Bosons with pair hopping on the body-centred cubic lattice at filling 1/2

Each site of the infinite body-centred cubic lattice holds any number of bosons, n = b†b. A site has 8 neighbours.
H = −Σ_⟨ij⟩ K_ij + Σ u_i, with K_ij = b_i†b_j + (2/3)b_i†²b_j² + h.c. and u = 20n(n − 1).
Bound e, the lowest energy per site at mean density ⟨n⟩ = 1/2.

Bounds and percentage ranges are rounded outwards (lower ends down, upper ends up), and the tail's coefficients down. Gaps and other percentages come from the printed numbers.

Anderson's bound writes H as a sum of overlapping cluster Hamiltonians h, each at least its lowest level. Single bonds need no chemical potential here. Each h conserves N = Σ n, so small N can be diagonalized (levels at or near the minimum are rounded down, to certified floors). For the tail of large N, h is bounded by a sum of one-site floors, since K_ij ≤ κ_i + κ_j with κ = (1/3)n + (2/3)n².
A bond has h = −K₁₂ + (1/8)(u₁ + u₂). On |1, 1⟩, |2, 0⟩ (symmetrized) it is [0, −2; −2, 11/3]. For N = 0…2 the lowest levels are 0, −1.0001, −0.88. For whole n the floor is (11/6)n² − (17/6)n ≥ 3n − 13/3 on each end, so h ≥ 3N − 26/3, which is at least 0.3333 from N = 3 on. So e ≥ 4 × (−1.0001) ≥ −4.001.

For the star of bonds around a site, let h be 0.52u + 1.11n at the centre, plus the mean of 0.48u + 1.03n − 4K over its 8 neighbours. For N = 0…7 the lowest levels are 0, −0.878, −1.327, −1.59, −1.7138, −1.7137, −1.587, −1.315, and none is below −0.847 from there to N = 12. For whole n the floor is (116/15)n² − 10.624n ≥ 1.4n − 4.2907 on the centre and (13/15)n² − 1.238n ≥ 1.4n − 1.8094 on each of 8 tips, so h ≥ 1.4N − 18.7659, which is at least −0.5659 from N = 13 on. The stars add up to H with u replaced by u + 2.14n, so e ≥ −1.07 − 1.7138 ≥ −2.784.

Trial states bound e from above. The best Gutzwiller product of one-site states that was found has probabilities P(0), P(1), … ≈ 0.515, 0.470, 0.015, <0.001, … with |⟨b⟩| = 0.61. From its unrounded amplitudes, on-site energy 0.619 and hopping −3.127 give e ≤ −2.508. Products of clusters of 2 sites, holding 1/8 of the bonds, give −2.516. Those of 4 sites, holding 1/4 of the bonds, give −2.524.

In the table, a cluster's bonds first have equal weights within a class, each with its share of its ends. Then each u, n and bond gets its own weight. The chemical potential is optimized for every entry. Sectors up to the listed N are certified one by one, on symmetric states, which hold the lowest level by Perron–Frobenius. Gaps from the reweighted bounds to −2.524 are relative to T = 3.13, the size of the hopping energy in the cluster product.
clusters | sites | N ≤ | states in the largest sector | e ≥ (equal) | e ≥ (reweighted) | gap | seconds
bonds | 2 | 24 | 13 | −4.001 | −4.001 | 47% | 0.04
4-rings | 4, 4 | 6 | 16 | −3.233 | −3.233 | 23% | 0.04
stars | 9 | 13 | 347 | −2.785 | −2.784 | 8.3% | 0.4

For the stars, leaving the weights of n or of u unoptimized gives −2.784 or −2.785. With all weights free, also making equivalent sites agree on every P(n) up to n = 4 adds nothing visible. At the reweighted optimum (−2.784) the 9-site cluster has N = 4 and 5 with weights 0.50 and 0.50, and P(n) ≈ 0.514, 0.472, 0.014, <0.001, … on a site of degree 8, against 0.515, 0.471, 0.014, <0.001, … in the cluster product. Thus −2.784 ≤ e ≤ −2.524, and the Gutzwiller bound is too high by 0.51% to 8.9% of T.

With the hopping scaled by s, using reweighted stars:
s | e ≥ | Gutzwiller e ≤ | its largest |⟨b⟩|
1/4 | −0.594 | −0.526 | 0.53
1/2 | −1.255 | −1.112 | 0.55
3/4 | −1.984 | −1.769 | 0.58
5/4 | −3.657 | −3.334 | 0.64
As e is concave in s, the true hopping energy at s = 1 is at least (−3.657 + 2.524)/0.25 = −4.532 and at most (−2.524 + 0.594)/0.75 < −2.573.